Ground-state bootstrap of a Kerr oscillator and one linear mode with one- and three-photon driving

Bosonic modes a and b have, with no cut-off on the number of quanta,
  H = a†²a² + 2a†a − 0.25(a†³ + a³) + 2b†b + (b† + b) − 0.5(a†b + b†a).
Bound its lowest eigenvalue E₀ on both sides.

Bounds, including derived ones, are rounded outwards (lower ones down, upper ones up). Widths and growth factors come from the printed numbers.

Means are taken in a ground state, averaged over complex conjugation, so they are real. The equations of motion are
  [a, H] = 2a†a² − 0.75a†² + 2a − 0.5b
  [b, H] = −0.5a + 2b + 1
Stationarity, ⟨[O, H]⟩ = 0, gives
  O = a: 2⟨a†a²⟩ − 0.75⟨a²⟩ + 2⟨a⟩ − 0.5⟨b⟩ = 0
  O = b: −0.5⟨a⟩ + 2⟨b⟩ + 1 = 0
  O = a²: 4⟨a†a³⟩ − 1.5⟨a†a²⟩ + 6⟨a²⟩ − ⟨ab⟩ − 1.5⟨a⟩ = 0
  O = a†b: −2⟨a†b†a²⟩ + 0.75⟨a²b⟩ − 0.5⟨a†a⟩ + 0.5⟨b†b⟩ + ⟨a⟩ = 0
  O = ab: 2⟨a†a²b⟩ − 0.75⟨b†a²⟩ − 0.5⟨a²⟩ + 4⟨ab⟩ − 0.5⟨b²⟩ + ⟨a⟩ = 0
No operator lowers the ground energy, so ⟨O†[H, O]⟩ ≥ 0:
  O = a: −2⟨a†²a²⟩ + 0.75⟨a³⟩ − 2⟨a†a⟩ + 0.5⟨b†a⟩ ≥ 0
  O = a†: 2⟨a†²a²⟩ − 0.75⟨a³⟩ + 6⟨a†a⟩ − 0.5⟨b†a⟩ + 2 ≥ 0
  O = b: 0.5⟨b†a⟩ − 2⟨b†b⟩ − ⟨b⟩ ≥ 0
  O = b†: −0.5⟨b†a⟩ + 2⟨b†b⟩ + ⟨b⟩ + 2 ≥ 0
  O = a†a: 2.25⟨a³⟩ + 0.5⟨b†a⟩ ≥ 0
  O = a†b: 2⟨a†²b†a²b⟩ − 0.75⟨b†a³b⟩ + 0.5⟨a†b†a²⟩ + 4⟨a†b†ab⟩ − 0.5⟨b†²ab⟩ − ⟨a†ab⟩ + 0.5⟨b†a⟩ − ⟨b⟩ ≥ 0

For a short certificate, H equals −0.567 + v†Gv, where the positive pivots of G's Gaussian elimination show that it is a sum of squares:
  v = (a², b, b†, a†², a, a†, 1), G = [0.992832, 0.0003, −0.01599, 0, 0.001387, −0.1328, −0.0154; 0.0003, 1.9996683, 0, 0.01599, −0.5022, −0.00483, 0.999; −0.01599, 0, 0.0003317, −0.0003, 0.00483, 0.0022, 0.001; 0, 0.01599, −0.0003, 0.007168, −0.1172, −0.001387, −0.00756; 0.001387, −0.5022, 0.00483, −0.1172, 1.953228, 0.02296, 0.0001; −0.1328, −0.00483, 0.0022, −0.001387, 0.02296, 0.0181, 0.002674; −0.0154, 0.999, 0.001, −0.00756, 0.0001, 0.002674, 0.5342323], pivots ≈ 0.99, 2.0, 7.4×10⁻⁵, 0.0058, 0.0074, 5.8×10⁻⁵, 3.1×10⁻⁴
So E₀ ≥ −0.567.

By themselves, squares O†O with O above weight 2 add nothing, since their leading terms can't cancel. They count in the rows that impose both ⟨O†O⟩ ≥ 0 and ⟨O†[H, O]⟩ ≥ 0. The weights are 1 for a and 2 for b. The table has the least and greatest ⟨H⟩ that the constraints allow, for all O up to a weight, from exactly checked semidefinite duals. The width between them is relative to 0.0339, the best upper bound's gain over the best coherent state, whose energy is about −0.5320.

constraints | free moments | lower | upper | width | seconds
squares only | 16 | −0.56629 | none | — | 0.02
both, weight 2 | 14 | −0.56629 | −0.5554 | 0.32 | 0.07
both, weight 3 | 33 | −0.565951 | −0.56509 | 0.025 | 0.2
both, weight 4 | 60 | −0.5659259406 | −0.5659259267 | 4.1×10⁻⁷ | 0.6

A trial state with 30 oscillator states a mode gives E₀ ≤ −0.5659259305. With constraints left out at weight 3, each bound's distance from the opposite end of the best interval, [−0.5659259406, −0.5659259305], grows by the factor in brackets:

restriction | lower | upper
O above weight 2 only annihilates | −0.56629 (×15) | −0.5638 (×2.5)
O above weight 2 has at most one creation operator | −0.56616 (×9.3) | −0.5641 (×2.2)
no O above weight 2 mixes modes | −0.56612 (×7.7) | −0.5645 (×1.7)
⟨O†[H, O]⟩ ≥ 0 only to weight 2, stationarity kept | −0.56612 (×7.7) | −0.5641 (×2.2)
⟨O†O⟩ only to weight 2 | −0.56629 (×15) | −0.5574 (×10)

With ⟨H⟩ at most the trial state's energy, the constraints bound other means, beside uncertified values.

mean of | certified at weight 3 | an optimum with squares only
a†a | [0.02662, 0.02669] | 0.027
b†b | [0.28476, 0.28479] | 0.28
a†²a² | [0.01764, 0.01775] | 0.018
a† + a | [−0.26886, −0.26876] | −0.27
a†² + a² | [−0.02230, −0.02212] | −0.022
a†b + b†a | [0.14460, 0.14467] | 0.15
a†b† + ab | [0.13678, 0.13720] | 0.14
a†b†ab | [0.0074, 0.0104] | not fixed

The best coherent state, rounded to a = −0.1 and b = −0.5, gives E₀ ≤ −0.5294. The ratio ⟨a†²a²⟩/⟨a†a⟩² is in [24.76, 25.05], so the quanta are bunched. The variance of a + a† is in [0.9586, 0.9591], below the vacuum's 1.